A particle in a polyomino of 16 squares with three partitions

· · · A ·
B C D E F
G H I J K
L M N · ·
O P · · ·

A to P are unit squares. Walls of zero thickness stand between B and G, between G and H and between H and M. Bound the lowest eigenvalue λ of the continuum −∇² in the lettered region, with ψ = 0 on its walls. Where is the coarse lower bound's slack?

Bounds are rounded outwards (lower ones down, upper ones up). Gaps come from the printed bounds.

Enlarging the region lowers λ, so the enclosing 5×5 box gives λ ≥ π²(1/25 + 1/25) ≥ 0.7895. Rounding it into a disc of the same area 16 also lowers it (Faber–Krahn), so λ ≥ 2.4048²π/16 ≥ 1.135. Along a wall-to-wall chord of length ℓ, the kinetic energy is at least π²/ℓ² per unit probability. Summed over the axis-parallel chords through a point, 1/ℓ² is 1/25 + 1/9 = 34/225 in D and E; 1/16 + 1/9 = 25/144 in I and J; 1/9 + 1/9 = 2/9 in L and N; 1/25 + 1/4 = 29/100 in C and F; 1/16 + 1/4 = 5/16 in H and K; 1/9 + 1/4 = 13/36 in M and O; and no less in A, B, G and P. So λ ≥ 34π²/225 ≥ 1.491.

The inscribed 4×2 rectangle CDEFHIJK gives λ ≤ 5π²/16 ≤ 3.085. A better trial state mixes the normalized ground states of three rectangles, each extended by zero: u₁ on CDEFHIJK (4×2, level 3.085), u₂ on AEJ (1×3, level 10.97) and u₃ on DIN (1×3, level 10.97). Where they overlap, (∫uᵢuⱼ, ∫∇uᵢ·∇uⱼ) is (0.469, 0.805) for u₁u₂ and u₁u₃. These are rounded to the safe side, and ψ = 10u₁ + u₂ + u₃ has ∫ψ² ≥ 120.76 and ∫|∇ψ|² ≤ 362.64, so λ ≤ 3.003.

Hersch's method gives each shared edge its own number p, and adds p∫ψ² over that edge to the energy on one side and −p∫ψ² on the other, which changes nothing in total. Each square then separates into intervals with these Robin coefficients at their ends (∞ at walls), and λ is at least the lowest square's level. The table gives each interval's two coefficients and its ground state, with rounded constants and coordinates measured within the square, and adds up the exact levels, each rounded down.

square | x ends: ground state | y ends: ground state | level ≥
A | (∞, ∞): sin(πx) | (−2.74, ∞): sinh(2.72(1−y)) | 9.869 − 7.378 = 2.491
B | (∞, −2.74): sinh(2.72x) | (∞, ∞): sin(πy) | −7.378 + 9.869 = 2.491
C | (2.74, −0.63): sin(0.473x + 0.17) | (−0.11, ∞): sin(1.50(1−y)) | 0.223 + 2.242 = 2.465
D | (0.63, −0.25): cos(0.444x − 0.96) | (−0.1, ∞): sin(1.50(1−y)) | 0.197 + 2.263 = 2.460
E | (0.25, 1.16): cos(1.06x − 0.23) | (−0.01, 2.74): sin(1.16(1−y) + 0.40) | 1.126 + 1.348 = 2.474
F | (−1.16, ∞): sinh(0.704(1−x)) | (0.26, ∞): sin(1.72(1−y)) | −0.496 + 2.961 = 2.465
G | (∞, ∞): sin(πx) | (−2.74, ∞): sinh(2.72(1−y)) | 9.869 − 7.378 = 2.491
H | (∞, −1.07): sinh(0.461x) | (∞, 0.11): sin(1.64y) | −0.213 + 2.682 = 2.469
I | (1.07, 0.46): cos(1.14x − 0.75) | (1.64, 0.1): sin(1.08y + 0.58) | 1.296 + 1.167 = 2.463
J | (−0.46, 0.81): sinh(0.142(1−x) + 0.18) | (∞, 0.01): sin(1.58y) | −0.021 + 2.487 = 2.466
K | (−0.81, ∞): sin(0.741(1−x)) | (∞, −0.26): sin(1.39y) | 0.548 + 1.918 = 2.466
L | (∞, −0.46): sin(1.21x) | (−0.22, 2.74): sin(1.00(1−y) + 0.35) | 1.455 + 1.007 = 2.462
M | (0.46, −1.44): cosh(1.52x + 0.31) | (1.54, ∞): sin(2.18(1−y)) | −2.299 + 4.773 = 2.474
N | (1.44, ∞): sin(2.16(1−x)) | (∞, −1.64): sinh(1.48y) | 4.661 − 2.184 = 2.477
O | (∞, −1.13): sinh(0.633x) | (∞, 0.22): sin(1.70y) | −0.401 + 2.888 = 2.487
P | (1.13, ∞): sin(2.07(1−x)) | (∞, −1.54): sinh(1.34y) | 4.286 − 1.806 = 2.480

Hence λ ≥ 2.460, set by D. Subdividing tightens this. Each row below uses the optimal p on its grid for the lower bound, and Rayleigh–Ritz with piecewise biquadratic functions for the upper one. Graded parts grow as 1:3:5:… from both ends.

parts per side | numbers p | functions | lower | upper | gap/upper | time
1 | 19 | 39 | 2.467 | 2.756 | 10% | 8 ms
2 equal | 102 | 205 | 2.559 | 2.721 | 6.0% | 20 ms
4 equal | 460 | 921 | 2.625 | 2.706 | 3.0% | 50 ms
8 equal | 1944 | 3889 | 2.660 | 2.699 | 1.4% | 0.3 s
8 graded | 1944 | 3889 | 2.677 | 2.695 | 0.67% | 0.2 s
16 graded | 7984 | 15969 | 2.6885 | 2.6936 | 0.19% | 1.0 s

The certificate's 2.460 closes 81% of the gap between the chords' 1.491 and the upper bound 2.6936.

With undivided squares, the best p makes all 16 levels equal, and their Lagrange multipliers act as probabilities. On the best trial state the 16 inequalities have a total slack of 2.6936 − 2.467 ≈ 0.23. The shares, uncertified, are:

square | multiplier | trial probability | slack
I | 26.1% | 23.5% | 41.6%
E | 20.3% | 21.4% | 22.9%
D | 16.5% | 18.8% | 3.1%
J | 15.7% | 17.8% | 5.3%
H | 5.2% | 4.8% | 3.7%
C | 4.7% | 4.7% | 4.8%
F | 3.4% | 3.9% | 1.7%
K | 2.8% | 3.5% | 0.2%
N | 2.7% | 0.9% | 10.9%
A | 0.8% | 0.5% | 2.3%
M | 1.1% | 0.1% | 2.9%
B | 0.1% | 0.1% | 0.5%
the other four together | 0.6% | <0.1% | 0.1%